Choosing moments to bound the energy of a 12-site piece of the triangular lattice in the Hubbard model

The sites, with one orbital each, lie on a triangular grid:

     1
   2   3       4
 5   6   7   8   9
  10  11
    12

The 20 nearest-neighbour bonds are 1–2–3, 5–6–7–8–9, 10–11–12, 1–3, 2–5, 2–6, 3–6, 3–7, 4–8, 4–9, 5–10, 6–10, 6–11, 7–11 and 10–12. The Hamiltonian is H = −t Σ hᵢⱼ + U Σ nᵢ↑nᵢ↓, where hᵢⱼ = Σσ (c†ᵢσ cⱼσ + h.c.) hops along a bond. Here t = 1 and U = 8, so energies are in units of t.

E₀ is the lowest energy of this finite lattice model with 12 electrons. Which of nine families of constraints raise a lower bound on it most?

Bounds are rounded outwards (lower ones down, upper ones up). Unless stated otherwise, gaps and percentages come from the printed numbers.

The one-electron levels are −3.927, −2.152, −2, −1, −0.418, 0.738, 1 (three times), 1.595, 2 and 2.164, so 12 free electrons close a shell below a gap of 0.262, at a total of −17.52. With the interaction, the best determinant found, which breaks spin symmetry with |n↑ − n↓| up to 0.97, gives E₀ ≤ −3.639, and a Lanczos vector of spin 0 over 853,776 determinants gives E₀ ≤ −4.717. Their difference, 1.078, serves as the correlation energy.

A ground state makes the matrix ⟨A†B⟩ positive semidefinite for A, B in any list of operators, and has ⟨A†(Σnᵢ − 12)⟩ = 0, so the least ⟨H⟩ under these conditions is a lower bound. The first list has 1, cᵢσ, nᵢ, nᵢ↑nᵢ↓, cᵢ↑cᵢ↓, the spins Sᵢ and their adjoints. Averaging over spin rotations and the four permutations of the sites that preserve H leaves 257 unknown moments, and the bound is −17.166. No state has the optimal moments found. They make site 7 empty, single and double with probabilities p₀ = 0.000, p₁ = 1.000 and p₂ = 0.000, for which Cauchy–Schwarz limits √(⟨h₃₇⟩² + ⟨h₆₇⟩² + ⟨h₇₈⟩² + ⟨h₇,₁₁⟩²) to √(8p₁)(√p₀ + √p₂) = 0.00, yet they have √(0.775² + 0.754² + 1.111² + 0.775²) = 1.73.

At site 5 the equations of motion are
  [c₅↑, H] = −c₂↑ − c₆↑ − c₁₀↑ + 8n₅↓c₅↑,
  [n₅↓c₅↑, H] = 8n₅↓c₅↑ − (n₅↓c₂↑ − S⁻₅c₂↓ + c†₂↓c₅↑c₅↓) − (n₅↓c₆↑ − S⁻₅c₆↓ + c†₆↓c₅↑c₅↓) − (n₅↓c₁₀↑ − S⁻₅c₁₀↓ + c†₁₀↓c₅↑c₅↓).
They suggest some of these nine candidates, each taken together with adjoints, spin-rotated images and i ↔ j:
- Hubbard operators: nᵢ↓cᵢ↑ on the 12 sites
- spin-flip hops: c†ᵢ↑cⱼ↓ on the 20 bonds
- singlet pairs: cᵢ↑cⱼ↓ − cᵢ↓cⱼ↑ on the 20 bonds
- spin-dressed electrons: Sᶻᵢcⱼ↑ + S⁻ᵢcⱼ↓ on the 20 bonds
- charge-dressed electrons: nᵢcⱼ↑ on the 20 bonds
- electron triples: cᵢ↑cᵢ↓cⱼ↑ on the 20 bonds
- spin-dressed Hubbard operators: Sᶻᵢ(nⱼ↓ − ½)cⱼ↑ + S⁻ᵢ(nⱼ↑ − ½)cⱼ↓ on the 20 bonds
- distant hops: c†ᵢσ cₖσ′ on the 20 pairs i, k two bonds apart
- three-site density matrices: ρ ⪰ 0 on the 37 connected triples

Each round tries every candidate left. The table gives the share of the remaining gap that it closes, and the best is kept. A row ends when its family is kept, and too large means over 3500 moments. Nothing tried in round 5 reaches 2%, so we stop there. Figures for sets whose bounds aren't printed use unrounded values.

candidate | round 1 | round 2 | round 3 | round 4 | round 5
Hubbard operators | 78%
spin-flip hops | 0% | 0% | 3% | 0% | 0%
singlet pairs | 58% | 6% | 0% | 1% | 0.1%
spin-dressed electrons | 0% | 67%
charge-dressed electrons | 64% | 17% | 8% | 8% | too large
electron triples | 0% | 0% | 0.2% | 0.3% | 0%
spin-dressed Hubbard operators | 0% | 33% | 24% | 39%
distant hops | 11% | 0% | 10% | 0.1% | too large
three-site density matrices | 76% | 38% | 26%

round | added | moments | largest block | seconds for the kept set | E₀ ≥ | gap/correlation energy
1 | Hubbard operators | 358 | 16 | 0.1 | −7.512 | 259%
2 | spin-dressed electrons | 1023 | 39 | 0.7 | −5.633 | 85%
3 | three-site density matrices | 2149 | 39 | 6.0 | −5.391 | 63%
4 | spin-dressed Hubbard operators | 3034 | 62 | 14 | −5.131 | 38%

The spin-dressed electrons work together with the Hubbard operators: they raise the bound by under 0.001 in round 1, but by 1.879 in round 2. Once the Hubbard operators are in, the gain from three-site density matrices falls from 9.479 to 1.075. Leaving one family out of the final set multiplies its gap by 4.4 (Hubbard operators), 2.4 (spin-dressed electrons), 1.68 (three-site density matrices) and 1.63 (spin-dressed Hubbard operators).

Here are some uncertified moments of the optima found, beside the symmetry-averaged trial state's. Spin correlations are left out where the energy needn't fix them yet.

moment | round 1 | round 2 | round 4 | trial state
⟨n₁⟩ | 1.003 | 0.999 | 0.998 | 0.987
⟨n₂⟩ | 0.999 | 1.001 | 1.002 | 1.002
⟨n₃⟩ | 0.999 | 1.001 | 1.001 | 1.004
⟨n₄⟩ | 1.000 | 1.000 | 0.993 | 0.990
⟨n₅⟩ | 1.004 | 1.001 | 1.006 | 1.012
⟨n₁↑n₁↓⟩ | 0.036 | 0.037 | 0.037 | 0.029
⟨n₂↑n₂↓⟩ | 0.056 | 0.057 | 0.057 | 0.046
⟨n₃↑n₃↓⟩ | 0.055 | 0.056 | 0.057 | 0.048
⟨n₄↑n₄↓⟩ | 0.038 | 0.034 | 0.030 | 0.029
⟨n₅↑n₅↓⟩ | 0.047 | 0.051 | 0.054 | 0.045
⟨h₁₂⟩ | 0.677 | 0.609 | 0.573 | 0.454
⟨h₁₃⟩ | 0.680 | 0.618 | 0.623 | 0.719
⟨h₂₃⟩ | 0.569 | 0.333 | 0.263 | 0.093
⟨h₂₅⟩ | 0.632 | 0.607 | 0.617 | 0.612
⟨h₂₆⟩ | 0.494 | 0.425 | 0.436 | 0.447
⟨S₁·S₂⟩ | – | −0.373 | −0.317 | −0.252
⟨S₁·S₃⟩ | – | −0.382 | −0.365 | −0.521
⟨S₂·S₃⟩ | – | −0.049 | 0.040 | 0.132
⟨S₂·S₅⟩ | – | −0.354 | −0.353 | −0.419

The mean occupations per one-electron orbital, each rounded on its own, are:

level | round 1 | round 2 | round 4 | trial state
−3.927 | 1.904 | 1.724 | 1.731 | 1.691
−2.152 | 1.760 | 1.580 | 1.539 | 1.528
−2.000 | 1.746 | 1.593 | 1.569 | 1.471
−1.000 | 1.518 | 1.508 | 1.488 | 1.404
−0.418 | 1.290 | 1.320 | 1.246 | 1.123
0.738 | 0.754 | 0.968 | 1.012 | 1.097
1.000 | 0.639 | 0.733 | 0.708 | 0.694
1.595 | 0.439 | 0.464 | 0.531 | 0.651
2.000 | 0.367 | 0.327 | 0.373 | 0.430
2.164 | 0.306 | 0.317 | 0.387 | 0.525

With the multipliers checked in interval arithmetic, the families kept give −5.131 ≤ E₀ ≤ −4.717. For other values of U, here is the bracket with the first list and Hubbard operators, and the share of it that one more family closes.

U | −8 | −2 | 1 | 2 | 4 | 16
E₀ ≤ | −53.605 | −24.655 | −14.626 | −12.140 | −8.428 | −2.506
E₀ ≥ | −55.560 | −25.553 | −15.180 | −13.429 | −10.764 | −4.513
spin-flip hops | 0% | 0.2% | 0% | 0% | 0% | 0%
singlet pairs | 0% | 0% | 5% | 6% | 6% | 6%
spin-dressed electrons | 20% | 34% | 76% | 67% | 64% | 78%
charge-dressed electrons | 51% | 49% | 28% | 21% | 18% | 16%
electron triples | 0% | 0% | 0% | 0% | 0% | 0%
spin-dressed Hubbard operators | 18% | 16% | 14% | 15% | 20% | 62%
distant hops | 0% | 0% | 0% | 0% | 0% | 0%
three-site density matrices | 35% | 30% | 41% | 38% | 36% | 45%